A moment hierarchy for Cr₁₂Cu₈ as a gyroelongated square cupola

Sites 1…8 are Cu²⁺ (s = 1/2); sites 9…20 are Cr³⁺ (s = 3/2). H = Σ J Sᵢ·Sⱼ over 44 bonds (model values, cm⁻¹):
J = 100 on 1–2, 1–8, 2–3, 3–4, 4–5, 5–6, 6–7, 7–8
J = 12 on 9–10, 9–16, 10–11, 11–12, 12–13, 13–14, 14–15, 15–16, 17–18, 17–20, 18–19, 19–20
J = −10 on 1–9, 1–10, 1–17, 2–10, 2–11, 2–17, 3–11, 3–12, 3–18, 4–12, 4–13, 4–18, 5–13, 5–14, 5–19, 6–14, 6–15, 6–19, 7–15, 7–16, 7–20, 8–9, 8–16, 8–20
It has 4.3×10⁹ states and 8 site symmetries. Enclose its ground-state energy E₀.

Bounds are rounded outwards (lower ones down, upper ones up). Gaps and percentages come from the printed bounds.

Luttinger–Tisza. As a matrix, J + diag(μ) ⪰ 0 for μ = 201 on {1…8}, 24 on {9,11,13,15}, 25 on {10,12,14,16} and 26 on {17,18,19,20}. Then H + ½Σ μSᵢ² is a sum of squares, and E₀ ≥ −½Σ μ s(s+1) = −½(8×201×0.75 + 4×24×3.75 + 4×25×3.75 + 4×26×3.75) ≥ −1165.50. With s² instead, unentangled states have ⟨H⟩ ≥ −538.50.

Or split H into solvable pieces and their symmetry images, and add up the minima. S(A) sums the spins on the sites A:
  12 S(17,19)·S(18,20) ≥ −12×3×(3 + 1) = −144
  50 S₁·S(2,8) ≥ −50×(1/2)×(1 + 1) = −50 [8 images]
  12 S₁₀·S(9,11) ≥ −12×(3/2)×(3 + 1) = −72; likewise S₁₂·S(11,13), S₁₄·S(13,15) and S₁₆·S(9,15)
  −10 S₁·S₉ ≥ −10×(1/2)×(3/2) = −7.5; likewise S₂·S₁₁, S₃·S₁₁, S₄·S₁₃, S₅·S₁₃, S₆·S₁₅, S₇·S₁₅ and S₈·S₉
  −10 S₁·S₁₀ ≥ −10×(1/2)×(3/2) = −7.5; likewise S₂·S₁₀, S₃·S₁₂, S₄·S₁₂, S₅·S₁₄, S₆·S₁₄, S₇·S₁₆ and S₈·S₁₆
  −10 S₁·S₁₇ ≥ −10×(1/2)×(3/2) = −7.5; likewise S₂·S₁₇, S₃·S₁₈, S₄·S₁₈, S₅·S₁₉, S₆·S₁₉, S₇·S₂₀ and S₈·S₂₀
Pairs in several pieces get their full J: 2×50 = 100 on 1–2, 1–8 (and pairs equivalent by symmetry). So E₀ ≥ −144 − 8×50 − 4×72 − 8×7.5 − 8×7.5 − 8×7.5 = −1012. Luttinger–Tisza's optimum would make 12 S(17,19)·S(18,20) ≈ −180, below its minimum.

Matrix-product states of spin 0 keeping 10, 30, 100 and 300 multiplets (32 s) certify E₀ ≤ −731.51, −763.31, −783.33 and −787.54. From below, minimize ⟨H⟩ over moments that obey ⟨O†O⟩ ≥ 0 for O in a growing span of operators, and two commutator conditions that any ground state meets. Quadratics are Sᵢ·Sⱼ, Sᵢ×Sⱼ and the symmetric traceless tensors SᵢᵃSⱼᵇ (also with i = j). Gaps are relative to the best trial energy, −787.54:
  the identity and the 20 spins, which is Luttinger–Tisza with the best μ (31 moments, <0.1 s): E₀ ≥ −1147.83, gap 46%
  + quadratics on the 44 bonds (437 moments, 0.3 s): E₀ ≥ −803.91, gap 2.1%
  + quadratics on 106 pairs within distance 2 (1604 moments, 4 s): E₀ ≥ −799.91, gap 1.6%
  + quadratics on all 190 pairs (2214 moments, 13 s): E₀ ≥ −792.97, gap 0.69%
  + ⟨[H, Sᵢ·Sⱼ×Sₖ]⟩ = 0 (2214 moments, 11 s): E₀ ≥ −792.31, gap 0.61%
  + ⟨[O†, [H, O]]⟩ ≥ 0 (2214 moments, 37 s): E₀ ≥ −791.32, gap 0.48%
So −39.566 ≤ E₀/20 ≤ −39.377. Entanglement gains at least −538.5 + 787.54 = 249.04 cm⁻¹, and the enclosure's width, 3.78, is 1.5% of that.

The quadratics gain 354.86 in reaching −792.97. That bound falls to −800.50 (2% of the gain lost) without Sᵢ·Sⱼ, falls to −860.49 (19% of the gain lost) without Sᵢ×Sⱼ and falls to −793.57 (under 1% of the gain lost) without the tensors.

Uncertified mean ⟨Sᵢ·Sⱼ⟩ in the last relaxation (trial state in brackets), for 60 of the 190 pairs:
  distance 1: −0.44 (−0.43) on 4 pairs like 1–2, −0.47 (−0.47) on 4 pairs like 1–8, 0.02 (0.01) on 8 pairs like 1–9, 0.03 (0.02) on 8 pairs like 1–10, 0.07 (0.06) on 8 pairs like 1–17, −2.88 (−2.86) on 8 pairs like 9–10, −2.99 (−2.99) on 4 pairs like 17–18
  distance 2: 0.19 (0.19) on 8 pairs like 1–3
  distance 3: −0.18 (−0.18) on 4 pairs like 1–4
  distance 4: 0.15 (0.14) on 4 pairs like 1–5
The pieces' gap of 29% arises as the trial state's unrounded correlations give 12 S(17,19)·S(18,20) ≈ −143.61 against −144, 50 S₁·S(2,8) ≈ −45.2 against −50, 12 S₁₀·S(9,11) ≈ −68.7 against −72, −10 S₁·S₉ ≈ −0.1 against −7.5, −10 S₁·S₁₀ ≈ −0.2 against −7.5 and −10 S₁·S₁₇ ≈ −0.6 against −7.5.

With ⟨H⟩ at most the trial energy, quadratics and commutators certify that in any ground state ⟨Sᵢ·Sⱼ⟩, averaged over the 8 pairs like 1–17, is in [0.02, 0.13], out of [−1.25, 0.75]. Likewise S(S+1) ≤ 2.3, so the total spin is at most 1.